Second-order perturbation theory made rigorous: a lower bound on the ³S° energy of In⁴³⁺

In In⁴³⁺, N = 6 electrons move around a fixed nucleus of charge Z = 49. In atomic units their nonrelativistic Hamiltonian is H = Σ h_i + Σ 1/r_ij, with h = −½∇² − Z/r and the second sum over the 15 pairs. We bound E, the lowest energy with total spin S = 1, orbital angular momentum L = 0 and odd parity, in the continuum and not just in a basis set. H conserves those and the z components of S and L, so we fix them all. States and levels of H always mean those of this sector. Working is shown rounded, but the final bounds have been verified in interval arithmetic from the exact integrals. Bounds on E are rounded outwards, and the windows between them come from the printed numbers. Some other working uses unrounded values, so its last digits may not match, and a number printed as zero may only be small.

Shells and pairs
The levels of h are −Z²/2n², which is −1200.5 for the K shell (1s) and −300.125 for the L shell (2s and 2p). Call everything orthogonal to them external, or X. There h ≥ −Z²/18 = −133.4. The lowest occupation of the shells is K²L⁴, with a one-electron energy of −(3/2)Z² = −3601.5. Its only ³S° term comes from the configuration 1s² 2s 2p³. Call it Φ. Here are the hydrogenic pair states ψ, with the mean number of pairs that Φ has in each. The last column is the squared norm of the part of ψ/r₁₂ in which both electrons are external.
pair | number | ⟨r₁₂⟩ | ⟨1/r₁₂⟩ | both external
1s² ¹S | 1 | 0.04464 | 30.62 | 460
1s2s ¹S | 1/2 | 0.1259 | 11.36 | 87.3
1s2s ³S | 3/2 | 0.1278 | 9.209 | 2.37
1s2p ¹P° | 3/2 | 0.1043 | 12.73 | 45.3
1s2p ³P° | 9/2 | 0.1098 | 11.06 | 10.5
2s² ¹S | 0 | 0.1728 | 7.369 | –
2s2p ¹P° | 2 | 0.1373 | 9.379 | 30.8
2s2p ³P° | 1 | 0.1818 | 6.508 | 3.82
2p² ¹S | 0 | 0.1394 | 10.62 | –
2p² ³P | 3 | 0.1473 | 8.039 | 8.66
2p² ¹D | 0 | 0.1442 | 9.073 | –
The pairs 2s² ¹S and 2p² ¹S have the same symmetry. The element between them is 0.03852 for r₁₂.

The upper bound
Summed over the pairs, the repulsion is 30.62 + (1/2)·11.36 + (3/2)·9.209 + (3/2)·12.73 + (9/2)·11.06 + 2·9.379 + 6.508 + 3·8.039 = 168.4, so the hydrogenic state has the energy −3433.1. With Z − q in place of Z in its orbitals, it has −(3/2)(Z² − q²) + 3.436(Z − q). That is least at q = 1.15, and gives E ≤ −3435.0. Hydrogenic orbitals with the separate charges 48.6 for 1s, 47.3 for 2s and 46.5 for 2p, made orthogonal in order of n, give E ≤ −3436.3.

Floors under the other states
Bazley's inequality says that 1/r₁₂ ≥ Π(Π r₁₂ Π)⁻¹Π for any projector Π on pair states. For each pair we may choose Π according to where the other electrons are, since that commutes with everything that acts on the pair. Take Π to project on the KK, KL or LL pair states, whichever makes the number of K electrons 2. The resulting Hamiltonian conserves the occupation of the shells. With two K electrons, each pair within the K and L shells keeps a repulsion of 1/⟨r₁₂⟩. The exception is 2s² ¹S with 2p² ¹S, whose 2 × 2 matrix has to be inverted. That gives them 6.169 and 7.643, with −1.704 between them. All other pairs keep nothing.

In K²L³X, the K and L electrons must have spin 1/2 or 3/2. Of such terms, 1s² 2s² 2p with 1s² 2p³ ²P° keeps the least repulsion, 22.40 + 7.941 + 3·7.826 + (1/2)·9.592 + (3/2)·9.105 + 6.169 + (1/2)·7.285 + (3/2)·5.502 = 90.3 in 1s² 2s² 2p, likewise 98.8 in 1s² 2p³, and −1.4 between them. The lower eigenvalue of that matrix is 90.1. In the same way, each other occupation that occurs in the sector has a floor under its energy.
occupation | one-electron energy ≥ | lowest term | repulsion kept | floor
K²L³X | −3434.8 | 1s² 2s² 2p with 1s² 2p³ ²P° | 90.1 | −3344.7
K²L²X² | −3268.0 | 1s² 2s² with 1s² 2p² ¹S | 59.6 | −3208.4
KL⁵ | −2701.1 | – | 0 | −2701.1
KL⁴X | −2534.4 | – | 0 | −2534.4
KL³X² | −2367.7 | – | 0 | −2367.7
L⁵X | −1634.0 | – | 0 | −1634.0
L⁴X² | −1467.3 | – | 0 | −1467.3
Of the remaining occupations that symmetry doesn't rule out, K²LX³ has the lowest floor, −3063.2.
Φ itself keeps a repulsion of 133.9, for an energy of −3467.6. So far, then, E ≥ −3467.6.

Treating Φ exactly
We needn't give up any repulsion in Φ. Let μ = ⟨Φ|H|Φ⟩ = −3433.1, and let R = (H − μ)Φ be the residual. Divide the states orthogonal to Φ into parts, such that H is at least the operator that equals μ + g_c on part c, and let w_c be the squared norm of R in that part. For a state aΦ + Σ χ_c, completing the square in each χ_c gives
⟨H − μ + x⟩ ≥ x|a|² + Σ [2 Re(a⟨χ_c|R⟩) + (x + g_c)|χ_c|²] ≥ [x − Σ w_c/(x + g_c)]|a|².
So E ≥ μ − x whenever every x + g_c is positive and x ≥ Σ w_c/(x + g_c). This is the Feshbach–Schur, or Löwdin, bound. Each gap g_c is a floor less μ.

Since Φ is an eigenstate of Σ h_i, R is just the part of (Σ 1/r_ij)Φ that is orthogonal to Φ. Its weight in KL³X² is (1/2)·87.3 + (3/2)·2.37 + (3/2)·45.3 + (9/2)·10.5 = 163. Its weight in K²L³X can be estimated from the spherical mean Y(r) of the potential that an outer electron feels from the others. The external part of Y times its orbital has a squared norm of ⟨Y²⟩ less the part within K and L, which is 2359 − 2072 = 287 for 2s and 2724 − 2454 = 270 for 2p. That adds up to 1098 over the outer electrons, and with exchange and the other moves it is 903. Its whole squared norm is the variance σ² = 1929, and the lowest gap is g = 88.5. Temple's inequality would give x = σ²/g = 21.8. Our inequality with a single part needs x(x + 88.5) = 1929, or x = 18.1. But not all of R lies at the lowest floor. With one part for each occupation, x = 10.3:
part | weight w | gap g | w/(x + g)
K²L³X | 903 | 88.5 | 9.1
K²L²X² | 91.4 | 224.7 | 0.4
KL⁵ | 73.7 | 732.0 | 0.1
KL⁴X | 223 | 898.7 | 0.2
KL³X² | 163 | 1065 | 0.2
L⁵X | 15.0 | 1799 | 0.0
L⁴X² | 460 | 1966 | 0.2

Step 1
We can divide a part further by the hydrogenic shell n of its external electrons, counting the continuum as n = ∞. Beyond shell n, each has h ≥ −Z²/2(n + 1)². At each step we try separating the next shell wherever we can, as far as n = 4 for one external electron and n = 3 for two.

Fixing the angular momentum l of a lone external electron fixes the parity of the others and limits their L, which can rule out their lowest term. In each part of K²L³X that isn't yet divided by l, we try separating the l with the most weight among those that would raise the floor.

The Hamiltonian H′ behind the floors discards D = H − H′ ≥ 0, whose mean in Φ is Δ = 168.4 − 133.9 = 34.5. With P = |Φ⟩⟨Φ|, our bound amounts to dropping (1 − P)D(1 − P). If we drop (1 − τP)D(1 − τP) instead, R is multiplied by τ, and Φ loses (1 − τ)²Δ. Writing s = Σ w_c/(x + g_c), the condition becomes x ≥ (1 − τ)²Δ + τ²s, which at the best τ is x ≥ sΔ/(s + Δ).

Of the seven divisions that we try, we list the best two.
try | x falls by
separate n = 3 in K²L³X | 2.1
separate l = 1 in K²L³X | 0.2
use the discarded repulsion | 2.2
So we use the discarded repulsion. Then x = 8.0, with s = 10.5.

Step 2
Of the seven divisions that we try, we list the best three.
try | x falls by
separate n = 3 in K²L³X | 1.4
separate l = 1 in K²L³X | 0.1
separate n = 3 in K²L²X² | 0.1
So we separate n = 3 in K²L³X. Then x = 6.7, with:
part | weight w | gap g | w/(x + g)
K²L³X with n = 3 for X | 307 | 88.5 | 3.2
K²L³X with n ≥ 4 for X | 596 | 146.8 | 3.9

Step 3
The floors don't need any repulsion in Φ. So where Π would put a pair's electron back in the L shell to make K²L⁴, we can instead project on pairs with that electron in shell n = 3. The largest eigenvalue of r₁₂ is under 13.62/Z with a K partner and 16.81/Z with an L partner, so that shell's floor in K²L³X rises by 49(2/13.62 + 3/16.81) = 15.9. But Φ then keeps only its KK repulsion, so Δ grows to 146.0.

Of the eight divisions that we try, we list the best three.
try | x falls by
separate l = 1 in K²L³X with n = 3 for X | 0.0
separate n = 4 in K²L³X | 0.3
separate n = 3 in K²L²X² | 0.1
let the n = 3 electron of K²L³X feel the repulsion | −0.7
So we separate n = 4 in K²L³X. Then x = 6.3, with:
part | weight w | gap g | w/(x + g)
K²L³X with n = 4 for X | 86.3 | 146.8 | 0.6
K²L³X with n ≥ 5 for X | 510 | 173.8 | 2.8

Step 4
Of the eight divisions that we try, we list the best three.
try | x falls by
separate l = 1 in K²L³X with n = 3 for X | 0.0
separate l = 1 in K²L³X with n ≥ 5 for X | 0.0
separate n = 3 in K²L²X² | 0.1
let the n = 3 electron of K²L³X feel the repulsion | −0.6
We keep a try only if it lowers x by at least 0.2, before rounding. Here none does, so we stop.

The proof
Take x = 6.4. The lowest gap of any state is 88.5, so every x + g_c is positive, and Σ w_c/(x + g_c) = 306.86/94.875 + 86.292/153.23 + 509.58/180.24 + 91.420/231.09 + 73.675/738.40 + 223.49/905.14 + 162.57/1071.9 + 15.007/1805.5 + 459.99/1972.2 = 7.76. With Δ = 34.47, that makes sΔ/(s + Δ) = 6.33 ≤ x. So E ≥ μ − 6.4, with μ ≥ −3433.2.

Result
−3439.6 ≤ E ≤ −3436.3. The window of 3.3 is 2.0% of the hydrogenic state's repulsion, where Bazley's inequality alone left 31.3. For comparison, we try the hydrogenic states of eight other terms, each at its best q. Four come out below our window, and the highest of those is 1s² 2s 2p³ ⁵S°. It has a repulsion of 3.319Z, so with q = 1.11 its energy is at most −3440.7. That proves that the lowest ³S° state lies at least 1.1 above the lowest ⁵S° state.